Chiral Rabi model with a Stark term: lowest level of a sector

A doublet (σz = ±1, σ₊ = σ₋† = |↑⟩⟨↓|) couples to untruncated oscillators a and b. In units of a's quantum,
H = a†a + 0.75b†b + 0.25σz a†a + 1.5(aσ₊ + a†σ₋) + 1.5(b†σ₊ + bσ₋).
Enclose the lowest energy E among the states that H connects to |0,0,↓⟩ (no quanta in a, none in b).

Bounds, which may include a small safety margin, are rounded outwards (lower ones down, upper ones up). Gaps, misses and percentage errors come from the printed numbers.

aσ₊ annihilates |0,0,↓⟩, and b†σ₊ and a†σ₋ alternately generate |0,0,↓⟩, |0,1,↑⟩, |1,1,↓⟩, |1,2,↑⟩, |2,2,↓⟩, …. In this chain d(n) = ⟨n|H|n⟩ and β(n) = ⟨n−1|H|n⟩², counting sites from 0.
|j,j,↓⟩: d(2j) = j + 0.75j − 0.25j = 1.5j, β(2j) = 2.25j.
|j,j+1,↑⟩: d(2j+1) = j + 0.75(j+1) + 0.25j = 2j + 0.75, β(2j+1) = 2.25(j+1).
Thus d = 0, 0.75, 1.5, 2.75, 3, 4.75, 4.5, 6.75, … and β = 0, 2.25, 2.25, 4.5, 4.5, 6.75, 6.75, 9, ….

For any weight q > 0, a link can lower the energy by at most qψ(n)² + (β/q)ψ(n−1)², by a completed square. So H ≥ diag R, with R(n) = d(n) − q(n) − β(n+1)/q(n+1) and q(0) = 0. The weights q(2j) = 1.5j and q(2j+1) = 1.2(j+1) give
R(2j) = 1.5j − 1.5j − 1.875 = −1.875,
R(2j+1) = 2j + 0.75 − 1.2(j+1) − 1.5 = 0.8j − 1.95.
So R = −1.875, −1.95, −1.875, −1.15, −1.875, … and E ≥ R(1) = −1.95.

Now keep sites 0 to 8 exact. For the tail, q(2j) = 1.25j and q(2j+1) = 1.25(j+1) give
R(2j) = 1.5j − 1.25j − 1.8 = 0.25j − 1.8,
R(2j+1) = 2j + 0.75 − 1.25(j+1) − 1.8 = 0.75j − 2.3.
Beyond site 8, R(n) ≥ R(10) = −0.55 ≥ x = −1.754, so there the pivots of H − x, eliminated inwards by p(n) = d(n) − x − β(n+1)/p(n+1), are at least q(n). From q(9) = 6.25, rounding down:
p(8): 7.754 − 11.25/6.25 → 5.954
p(7): 8.504 − 9/5.954 → 6.992
p(6): 6.254 − 9/6.992 → 4.966
p(5): 6.504 − 6.75/4.966 → 5.144
p(4): 4.754 − 6.75/5.144 → 3.441
p(3): 4.504 − 4.5/3.441 → 3.196
p(2): 3.254 − 4.5/3.196 → 1.845
p(1): 2.504 − 2.25/1.845 → 1.284
p(0): 1.754 − 2.25/1.284 → 0.001
All are positive, so E ≥ −1.754. The state ψ = (43, −50, 41, −27, 17, −8, 4, −2, 1) has Σψ² = 7133 and Σdψ² = 1875 + 2521.5 + 2004.75 + 867 + 304 + 72 + 27 + 6 = 7677.25, and the links subtract 2(2150√2.25 + 2050√2.25 + 1107√4.5 + 459√4.5 + 136√6.75 + 32√6.75 + 8√9 + 2√9) ≥ 20176.9, so ⟨H⟩ ≤ (7677.25 − 20176.9)/7133 ≤ −1.752.

The coupling lowers the level by S = d(0) − E ≈ 1.75. Each row is a separate certificate, whose pivots keep more digits than the worked ones.
last site kept | lower (pivots) | upper (chain cut there) | gap/S | time
1 | −2.12 | −1.17 | 0.54 | 3 ms
2 | −1.88 | −1.49 | 0.22 | 3 ms
4 | −1.777 | −1.719 | 0.033 | 3 ms
7 | −1.75326 | −1.75251 | 4.3e-4 | 4 ms
9 | −1.753043 | −1.753020 | 1.3e-5 | 4 ms
12 | −1.753037022 | −1.753036955 | 3.8e-8 | 4 ms

The bound −1.95 misses by 11% of S, of which 71% is ⟨R⟩ − R(1) and 29% the dropped squares. Uncertified, ⟨a†a⟩ ≈ 0.444, ⟨b†b⟩ ≈ 0.910 and ⟨σz⟩ ≈ −0.067.

Second-order perturbation theory about site 0 gives 0 − 2.25/0.75 ≈ −3.000, which is too low by 71% of S. Fourth order adds (2.25/0.75²)(2.25/0.75 − 2.25/1.5) ≈ 6.000, and the sum, 3.000, is too high by 272% of S.

With the couplings scaled by λ, new round weights, and the miss and S taken from each row's upper bound:
λ | bound from the least R | E | its miss/S
0.25 | −0.1875 | [−0.1695, −0.1694] | 11%
0.5 | −0.6250 | [−0.5698, −0.5697] | 9.7%
1.5 | −4.050 | [−3.434, −3.433] | 18%
2 | −6.75 | [−5.71, −5.70] | 18%
3 | −14.25 | [−12.18, −12.17] | 17%